24 free fermions in a polyomino of 15 squares

· · · A B ·
· C D E F ·
G H I J K L
· M N · · ·
· O · · · ·

A to O are unit squares. Spinless fermions fill the lowest 24 levels λₙ of the continuum −∇² in their union, which has hard walls. Bound each level and the total energy. Do these levels obey Pólya's conjecture?

Bounds are rounded outwards (lower ones down, upper ones up), and the levels' ratios to Pólya's bound are rounded down. Gaps and percentages come from the printed bounds.

With area 15, the Li–Yau bound on the sum is 2π×24²/15 ≥ 241.2. Cutting the region into rectangles, and freeing each side that isn't entirely wall, lowers every level. A rectangle's levels are π² times the sum of (half-waves/length)² along x and y:

piece | size | hard on | levels/π²
ABEFJK | 2×3 | bottom, top | 0 + (1/3)² = 1/9; (1/2)² + (1/3)² = 13/36; 0 + (2/3)² = 4/9; (1/2)² + (2/3)² = 25/36; 0 + 1 = 1; 1 + (1/3)² = 10/9; (1/2)² + 1 = 5/4; 1 + (2/3)² = 13/9; 0 + (4/3)² = 16/9; 1 + 1 = 2; too high: (1/2)² + (4/3)² = 73/36
CDHI | 2×2 | top | 0 + (1/4)² = 1/16; (1/2)² + (1/4)² = 5/16; 0 + (3/4)² = 9/16; (1/2)² + (3/4)² = 13/16; 1 + (1/4)² = 17/16; 0 + (5/4)² = 25/16; 1 + (3/4)² = 25/16; (1/2)² + (5/4)² = 29/16; too high: (3/2)² + (1/4)² = 37/16
G | 1×1 | left, bottom, top | (1/2)² + 1 = 5/4; too high: (3/2)² + 1 = 13/4
L | 1×1 | right, bottom, top | (1/2)² + 1 = 5/4; too high: (3/2)² + 1 = 13/4
MN | 2×1 | left, right | (1/2)² + 0 = 1/4; 1 + 0 = 1; (1/2)² + 1 = 5/4; 1 + 1 = 2; too high: (3/2)² + 0 = 9/4
O | 1×1 | left, right, bottom | 1 + (1/2)² = 5/4; too high: 1 + (3/2)² = 13/4

Hard partitions raise every level:

piece | size | levels/π²
ABEFJK, CDHIMN | 2×3 | (1/2)² + (1/3)² = 13/36; (1/2)² + (2/3)² = 25/36; 1 + (1/3)² = 10/9; (1/2)² + 1 = 5/4; 1 + (2/3)² = 13/9; 1 + 1 = 2; (1/2)² + (4/3)² = 73/36; (3/2)² + (1/3)² = 85/36; (3/2)² + (2/3)² = 97/36; 1 + (4/3)² = 25/9; (1/2)² + (5/3)² = 109/36; too high: (3/2)² + 1 = 13/4
G, L, O | 1×1 | 1 + 1 = 2; too high: 1 + 2² = 5

Crouzeix–Raviart levels μₙ on triangles of diameter at most h give 1/λₙ ≤ 1/μₙ + (0.1893h)² (Liu). This proves λ₂₉ ≥ 30.7, which lets the Lehmann–Goerisch method turn 28 piecewise polynomial Ritz functions into lower bounds. Level by level, there are four lower bounds and two upper ones:

n | ≥ cut | ≥ enclosing 6×5 box | ≥ Liu | ≥ Lehmann | ≤ Ritz | ≤ partitioned
1 | 0.61 | 0.66 | 2.19 | 2.20279 | 2.20281 | 3.57
2 | 1.09 | 1.49 | 3.26 | 3.27792 | 3.27794 | 3.57
3 | 2.46 | 1.85 | 5.59 | 5.61655 | 5.61657 | 6.86
4 | 3.08 | 2.67 | 6.32 | 6.35460 | 6.35461 | 6.86
5 | 3.56 | 2.86 | 7.15 | 7.21063 | 7.21066 | 10.97
6 | 4.38 | 3.82 | 9.13 | 9.21085 | 9.21089 | 10.97
7 | 5.55 | 4.04 | 9.99 | 10.07516 | 10.07519 | 12.34
8 | 6.85 | 4.64 | 11.56 | 11.63055 | 11.63056 | 12.34
9 | 8.01 | 4.78 | 11.66 | 11.74794 | 11.74798 | 14.26
10 | 9.86 | 5.96 | 12.34 | 12.42468 | 12.42471 | 14.26
11 | 9.86 | 6.02 | 13.89 | 13.97954 | 13.97956 | 19.74
12 | 10.48 | 6.59 | 14.36 | 14.48329 | 14.48333 | 19.74
13 | 10.96 | 7.24 | 15.16 | 15.26524 | 15.26526 | 19.74
14 | 12.33 | 7.41 | 16.86 | 16.97733 | 16.97736 | 19.74
15 | 12.33 | 7.93 | 17.90 | 18.05560 | 18.05563 | 19.74
16 | 12.33 | 8.43 | 18.98 | 19.17786 | 19.17792 | 20.02
17 | 12.33 | 8.78 | 19.60 | 19.73920 | 19.73921 | 20.02
18 | 12.33 | 10.14 | 19.66 | 19.84644 | 19.84648 | 23.31
19 | 14.25 | 10.26 | 21.53 | 21.76596 | 21.76606 | 23.31
20 | 15.42 | 10.40 | 22.49 | 22.73580 | 22.73595 | 26.60
21 | 15.42 | 10.70 | 23.47 | 23.74133 | 23.74153 | 26.60
22 | 17.54 | 10.96 | 24.93 | 25.22614 | 25.22647 | 27.42
23 | 17.88 | 11.44 | 25.64 | 25.90424 | 25.90466 | 27.42
24 | 19.73 | 12.33 | 27.14 | 27.48552 | 27.48624 | 29.89

Below, bracketing sums the cut and partitioned columns, and the finer Liu row and the last row sum theirs. The other rows are separate runs. Rows with a polynomial degree use Lehmann–Goerisch and Ritz, on meshes that are plain or graded towards the re-entrant corners. Liu's totals are compared with the last upper bound.

method | size | total ≥ | total ≤ | gap/upper | time
bracketing | 6 and 5 pieces | 238 | 420 | 43% | –
Liu, h = 0.35 | 676 edges | 322.6 | – | 11% | 70 ms
Liu, h = 0.088 | 11344 edges | 360.8 | – | 0.92% | 2.1 s
degree 2 | 197 functions | no bound, as Ritz value 28 is 32.03 | 379.2 | – | 20 ms
degree 3 | 475 functions | 358.4 | 365.2 | 1.9% | 70 ms
degree 3, graded | 1087 functions | 361.9 | 364.6 | 0.74% | 0.1 s
degree 5, graded | 4871 functions | 364.1351 | 364.1376 | 0.00069% | 0.6 s

Pólya's λₙ ≥ 4πn/15 holds for all 24: in order, the levels are at least 2.62, 1.95, 2.23, 1.89, 1.72, 1.83, 1.71, 1.73, 1.55, 1.48, 1.51, 1.44, 1.40, 1.44, 1.43, 1.43, 1.38, 1.31, 1.36, 1.35, 1.34, 1.36, 1.34, 1.36 times as high. Summed, it would give 251.3, or 69% of the last upper bound.